Certifying the spin gap of heptafulvene in the Pariser–Parr–Pople model

The molecule is C₈H₈, with the SMILES C=C1C=CC=CC=C1. Its eight carbons, numbered in that order, have one π orbital each, and the eight bonds are 1–2–…–8 and 2–8. The Hamiltonian is H = −Σ tᵢⱼhᵢⱼ + U Σ nᵢ↑nᵢ↓ + Σ Vᵢⱼ(nᵢ − 1)(nⱼ − 1), where hᵢⱼ = Σσ (c†ᵢσ cⱼσ + h.c.) hops along a bond. The hopping tᵢⱼ is 2.2 eV on 2–3, 2–8, 4–5 and 6–7, and 2.6 eV on the other bonds, with U = 11.13 eV. The geometry is idealized as flat, with bonds of 1.4 Å, regular rings and radial bonds from the rings. The last sum has each pair of atoms once. At r Å apart, Vᵢⱼ is the Mataga–Nishimoto form U/(1 + Ur/14.4) rounded to 0.01 eV, which at the shortest distances gives 5.35 eV at 1.40 Å, 3.93 eV at 2.37 Å and 3.77 eV at 2.523 Å.

For eight π electrons in this finite lattice model, E(S) is the lowest energy with total spin S. Which spin lies lowest, and by how much?

Bounds are rounded outwards (lower ones down, upper ones up). Gaps and percentages come from the rounded numbers.

The Hückel levels are −4.976, −3.452, −3.062, −0.770, 1.323, 1.920, 4.340 and 4.678 eV, so eight free electrons close a shell below a gap of 2.093 eV. Atom by atom, the frontier orbitals are (0.63, 0.19, −0.34, −0.26, 0.31, 0.31, −0.26, −0.34) at −0.770 eV and (0, 0, 0.50, −0.25, −0.44, 0.44, 0.25, −0.50) at 1.323 eV. The odd ring on atoms 2, 3, 4, 5, 6, 7 and 8 puts the graph outside Lieb's theorem. The table has the first four of the five possible spins.

S | multiplets | free electrons | E(S) ≤ (numerical eigenvector)
0 | 1,764 | −24.52 | −14.909
1 | 2,352 | −22.43 | −13.348
2 | 720 | −17.45 | −10.200
3 | 63 | −9.65 | −5.524

The trial states suggest Δ = E(1) − E(0) ≈ 1.561 eV, but a positive lower bound on Δ needs a lower bound on E(1) above −14.909 eV. We minimize ⟨H⟩ over moments for which ⟨A†B⟩ is a positive semidefinite matrix, and verify the dual solution in interval arithmetic. The sector enters as ⟨A†Z⟩ = 0 for Z = Σnᵢ − 8 and the total Sᶻ − S and S⁺, which annihilate a multiplet's top state. Moments are averaged over the symmetry (3↔8, 4↔7, 5↔6). Rung 0 draws A and B from 1, cᵢσ, nᵢ, nᵢ↑nᵢ↓, cᵢ↑cᵢ↓ and the spins Sᵢ, and each later rung adds a family, all together with adjoints, spin-rotated images and i ↔ j.

rung | added | moments | seconds | E(0) ≥ | E(1) ≥ | Δ ≥ | Δ ≤
0 | – | 119 and 214 | 0.2 | −24.400 | −22.233 | −7.324 | 11.052
1 | nᵢ↓cᵢ↑ on the 8 atoms | 164 and 304 | 0.2 | −17.099 | −15.787 | −0.878 | 3.751
2 | c†c and cc on all 28 pairs (the D, Q and G conditions) | 731 and 1804 | 21 | −15.198 | −13.710 | 1.199 | 1.850
3 | Sᶻᵢcⱼ↑ + S⁻ᵢcⱼ↓ on the 8 bonds | 833 and 2008 | 22 | −15.169 | −13.695 | 1.214 | 1.821
4 | nᵢcⱼ↑ on the 8 bonds | 1020 and 2391 | 31 | −15.129 | −13.667 | 1.242 | 1.781
5 | c†ⱼ↓cᵢ↑cᵢ↓ on the 8 bonds | 1283 and 2917 | 34 | −15.081 | −13.634 | 1.275 | 1.733
6 | Sᶻᵢcₖ↑ + S⁻ᵢcₖ↓ on the 9 pairs i, k two bonds apart | 1661 and 3724 | 52 | −15.046 | −13.603 | 1.306 | 1.698

Rung 2 is the first to prove Δ > 0, and the last bracket is 25% as wide as the expected gap. For the other spins, rung 1 without the condition on S⁺ gives E(S) ≥ −12.253 eV for all S ≥ 2. So the ground state is a singlet, and these bounds put every other spin at least 1.306 eV higher. Here the sectors are small enough for verified Cholesky factorizations of H − E. With the numerical eigenvectors they give −14.9096 ≤ E(0) ≤ −14.9095 eV and −13.3484 ≤ E(1) ≤ −13.3483 eV, so 1.5611 ≤ Δ ≤ 1.5613 eV. The differences of each rung's two lower bounds, 1.312, 1.488, 1.474, 1.462, 1.447 and 1.443 eV from rung 1 on, are only estimates. At rung 3, a rotation-invariant mixture with only ⟨S²⟩ ≥ 2 has 833 moments and gives E(1) ≥ −14.386 eV, a loss of 0.691 eV. Keeping Sᶻ = 1 but dropping the condition on S⁺ gives −13.701 eV, a loss of 0.006 eV.

Some uncertified moments at rung 6, beside the symmetry-averaged trial states', are:

moment | S = 0, optimum | S = 0, trial | S = 1, optimum | S = 1, trial
⟨Sᶻ₁⟩ | 0.000 | 0.000 | 0.282 | 0.253
⟨Sᶻ₂⟩ | 0.000 | 0.000 | −0.056 | −0.100
⟨Sᶻ₃⟩ | 0.000 | 0.000 | 0.210 | 0.260
⟨Sᶻ₄⟩ | 0.000 | 0.000 | 0.030 | −0.010
⟨Sᶻ₅⟩ | 0.000 | 0.000 | 0.146 | 0.174
⟨h₁₂⟩ | 1.531 | 1.566 | 1.203 | 1.353
⟨h₂₃⟩ | 0.649 | 0.615 | 0.840 | 0.791
⟨h₃₄⟩ | 1.531 | 1.569 | 1.076 | 1.048
⟨h₄₅⟩ | 0.719 | 0.673 | 1.112 | 1.226
⟨h₅₆⟩ | 1.512 | 1.557 | 0.935 | 0.784
electrons per orbital at −3.062 | 1.882 | 1.884 | 1.825 | 1.835
electrons per orbital at −0.770 | 1.734 | 1.754 | 1.068 | 1.058
electrons per orbital at 1.323 | 0.198 | 0.178 | 0.816 | 0.940
electrons per orbital at 1.920 | 0.207 | 0.205 | 0.336 | 0.210